Weighted cluster bounds for the Hubbard model on the staggered dimer ladder at n = 5/8

Spin-½ electrons move on an infinite one-dimensional lattice with sites A, B, C and D in each cell. Each cell's bonds, with the far end's cell offset in brackets, are of three types:
  α (strong legs): A–B, D–C(1), with t = 1
  β (weak legs): C–D, B–A(1), with t = 0.8
  γ (rungs): A–C, B–D, with t = 1
Each site has three bonds.

  H = −Σ_bonds t T_ij + Σ_sites U d_i,

with T_ij = Σ_σ (c†_iσ c_jσ + h.c.), n_i = n_i↑ + n_i↓ and d_i = n_i↑ n_i↓. Here U = 2. There are n = 5/8 electrons per site, or 5/2 per cell, and e is the ground-state energy per site. How well do clusters of 2 to 8 sites, and stars, bound e from below?

Bounds are rounded outwards (lower ones down, upper ones up), and levels are rounded down unless marked “about”. Unless stated otherwise, gaps and percentages come from the printed numbers.

Single bonds. Sharing each site's terms equally among its bonds writes H − μ Σ n_i, with μ = −2.1, as a sum of two-site operators h.
  α, 2 per cell: h = −T_12 + (2/3)(d_1 + d_2) + 0.7(n_1 + n_2). With N = 0 to 4 electrons the lowest levels are 0, −0.3, 26/15 − (1/3)√37 ≥ −0.2943, 53/30 and 62/15.
  β, 2 per cell: h = −0.8 T_12 + (2/3)(d_1 + d_2) + 0.7(n_1 + n_2). The levels are 0, −0.1, 26/15 − (1/15)√601 ≥ 0.0989, 59/30 and 62/15.
  γ, 2 per cell: the same h as α.
A cell has ⟨Σ n_i⟩ = 2.5, so e ≥ [2 × (−0.3) + 2 × (−0.1) + 2 × (−0.3) − 2.1 × 2.5]/4 = −1.6625.

Stars. Give each site its own terms and half of each of its bonds. Its neighbours then enter through a single orbital 2, with hopping ½√(Σt²).
  Σt² = 2 × 1² + 0.8², so h = −√0.66 T_12 + 2 d_1, with lowest levels 0, −0.1√66 ≥ −0.8125, −1.3619, 1 − 0.1√166 ≥ −0.2885 and 2 for N = 0 to 4.
So e ≥ 4 × (−1.3619)/4 = −1.3619.

Upper bounds come from trial states. Uncorrelated sites, filled at random so as to minimize just the on-site terms, have energy 0. A Hartree–Fock state (local spins up to 0.05, a net spin of 0.05 per site) gives e ≤ −0.9835. Matrix-product states of bond dimension 16, 40 and 100 give e ≤ −0.9971, −1.0094 and −1.0141. A gap is the distance from a lower bound to −1.0141, relative to the energy 1.0141 gained over the uncorrelated sites.

Anderson's clusters. Averaging a ground state over the lattice's symmetries keeps its energy and gives equivalent terms equal means. All sites are equivalent. So if a cluster operator h has the same total coefficient, for each type of term, as one cell of H − μ Σ n_i, then 4e − 2.5μ = ⟨h⟩, which is at least the lowest level λ of h over all sectors of particle number and Sᶻ. Each bound has its own best μ, and a cluster's means refer to a mixture of the lowest states of h with the right density. Several clusters (I, II, …) may share h, and then their λ add. In equal sharing, each of them counts once for every symmetric copy that it has per cell. The table gives the lower bound on e when each total is shared equally, and when the shares are optimized. Sites are named by position, so B1 is site B of cell 1.
row | sites | shape | bonds | largest sector | equal weights | optimized | gap | seconds
(a) | A0 B0 C0; A0 C0 D0 | path; path | 1α 1γ; 1β 1γ | 9 | −1.7340 | −1.5857 | 56% | <0.1
(b) | A0 B0 C0 D0 | 4-ring | 1α 1β 2γ | 36 | −1.3463 | −1.3410 | 32% | <0.1
(c) | A0 B0 D0 A1 | star | 1α 1β 1γ | 36 | −1.4522 | −1.3469 | 33% | <0.1
(d) | A0 B0 C0 D0 C1 | 4-ring, one dangling site | 2α 1β 2γ | 100 | −1.2655 | −1.2053 | 19% | 0.2
(e) | A0 B0 C0 D0 A1 C1 | two 4-rings | 2α 2β 3γ | 400 | −1.1284 | −1.1052 | 9.0% | 0.3
(f) | A0 B0 C0 D0 A1 B1 C1 | two 4-rings, one dangling site | 3α 2β 3γ | 1225 | −1.1730 | −1.1028 | 8.7% | 2
(g) | A0 B0 C0 D0 A1 B1 C1 D1 | three 4-rings | 3α 3β 4γ | 4900 | −1.1405 | −1.0860 | 7.1% | 9
With equal weights (f) and (g) each lose to some smaller cluster. Optimized, (e) with 6 sites beats every equal-weight row.

Number the sites as listed, from 1. Row (a) has bonds α 12, γ 13 in I and β 23, γ 12 in II. Its optimized weights, at μ = −2.2, round to
  h on I = −2 T_12 − 1.11 T_13 + 2.72 d_1 + 1.27 d_2 + 0.46 d_3 + 2.31 n_1 + 1.61 n_2 + 0.97 n_3.
  h on II = −1.6 T_23 − 0.89 T_12 + 0.36 d_1 + 2.18 d_2 + 1.01 d_3 + 0.77 n_1 + 1.85 n_2 + 1.29 n_3.
With 0, 1, 2, … electrons the lowest levels are about 0.00, −0.469, −0.465, 0.93, 2.65, 7.82, 14.23 on I; 0.00, −0.377, −0.377, 0.74, 2.10, 6.24, 11.37 on II. The proved minima give e ≥ [−0.4695 − 0.3771 − 2.2 × 2.5]/4 ≥ −1.5867. A separate certificate, not shown, has less rounded coefficients, and its own minima over all particle numbers give −1.5857.

Row (d) has bonds α 12 45, β 34, γ 13 24. Its optimized weights, at μ = −0.22, round to
  h = −0.54 T_12 − 1.46 T_45 − 1.6 T_34 − 0.8 T_13 − 1.2 T_24 + 0.28 d_1 + 1.08 d_2 + 2.2 d_3 + 4.48 d_4 − 0.04 d_5 + 0.19 n_1 − 0.38 n_2 − 0.32 n_3 + 0.75 n_4 + 0.64 n_5.
The levels are about 0.00, −2.37, −4.21, −4.271, −4.276, −4.228, −3.55, −2.38, −0.97, 3.32, 9.76. The proved minimum gives e ≥ [−4.2761 − 0.22 × 2.5]/4 ≥ −1.2066. A separate certificate with less rounded coefficients gives −1.2053.

Row (e) has bonds α 12 46, β 25 34, γ 13 24 56. Its optimized weights, at μ = −0.39, round to
  h = −2(T_12 + T_46)/2 − 1.6(T_25 + T_34)/2 − 0.91(T_13 + T_56)/2 − 1.09 T_24 + 1.3(d_1 + d_6)/2 + 5.85(d_2 + d_4)/2 + 0.85(d_3 + d_5)/2 + 0.78(n_1 + n_6)/2 + 0.27(n_2 + n_4)/2 + 0.51(n_3 + n_5)/2.
The levels are about 0.00, −1.88, −3.36, −3.447, −3.445, −3.33, −3.09, −2.08, −0.97, 0.66, 2.58, 6.47, 11.12. The proved minimum gives e ≥ [−3.4469 − 0.39 × 2.5]/4 ≥ −1.1055. A separate certificate with less rounded coefficients gives −1.1052.

Row (f) has bonds α 12 47 56, β 25 34, γ 13 24 57. In its certificate, at μ = −0.32, h is the sum over rows of the coefficient times the average of the operators.
operators | equal share | mean at equal shares (uncertified) | optimized coefficient, rounded
T_ij on α bonds, total −2:
  T_12 | 1/3 | 0.73 | −0.95
  T_47 | 1/3 | 0.62 | −0.97
  T_56 | 1/3 | 1.23 | −0.08
T_ij on β bonds, total −1.6:
  T_25 | 1/2 | 0.88 | −0.84
  T_34 | 1/2 | 1.07 | −0.76
T_ij on γ bonds, total −2:
  T_13 | 1/3 | 1.10 | −0.42
  T_24 | 1/3 | 0.80 | −1.08
  T_57 | 1/3 | 1.02 | −0.5
d_i, total 8:
  d_1 | 1/7 | 0.05 | 0.57
  d_2 | 1/7 | 0.05 | 2.7
  d_3 | 1/7 | 0.08 | 0.53
  d_4 | 1/7 | 0.07 | 2.68
  d_5 | 1/7 | 0.15 | 0.8
  d_6 | 1/7 | 0.03 | 0.04
  d_7 | 1/7 | 0.03 | 0.68
n_i, total 1.28:
  n_1 | 1/7 | 0.59 | 0.36
  n_2 | 1/7 | 0.55 | 0.07
  n_3 | 1/7 | 0.69 | 0.19
  n_4 | 1/7 | 0.63 | 0.06
  n_5 | 1/7 | 0.85 | 0.22
  n_6 | 1/7 | 0.53 | 0.02
  n_7 | 1/7 | 0.53 | 0.36
The levels are about 0.00, −1.91, −3.43, −3.562, −3.612, −3.610, −3.52, −3.38, −3.14, −2.08, −0.84, 0.70, 2.50, 6.20, 10.56. The proved minimum gives e ≥ [−3.6117 − 0.32 × 2.5]/4 ≥ −1.1030. A separate certificate with less rounded coefficients gives −1.1028. Equal weights let ⟨T_56⟩ exceed ⟨T_47⟩ by 0.61, and the optimum brings both to about 0.88.

Reweighting (f) gains 0.0702, or 44% of its gap at equal weights. By the unrounded bounds of separate runs, reweighting only T_ij gives 59% of that gain, only n_i gives 30% and only d_i gives 29%. Reweighting all but T_ij gives 37%, all but n_i gives 90% and all but d_i gives 73%.

The gap 0.0887 of (f) splits among the terms of H by the difference of their uncertified means:
term | coefficient per site | mean in the bound | in the best trial state | part of the gap
T_ij on α bonds | −0.5 | 0.8789 | 0.8190 | 0.030
T_ij on β bonds | −0.4 | 0.7361 | 0.6315 | 0.042
T_ij on γ bonds | −0.5 | 0.9630 | 0.9429 | 0.010
d_i | 2 | 0.0563 | 0.0597 | 0.007

Result: −1.0860 ≤ e ≤ −1.0141, a gap of 7.1%. The lower bound comes from row (g), by a separate certificate that is not shown. The best mean-field energy found, −0.9835, is too high by 0.0306 to 0.1025.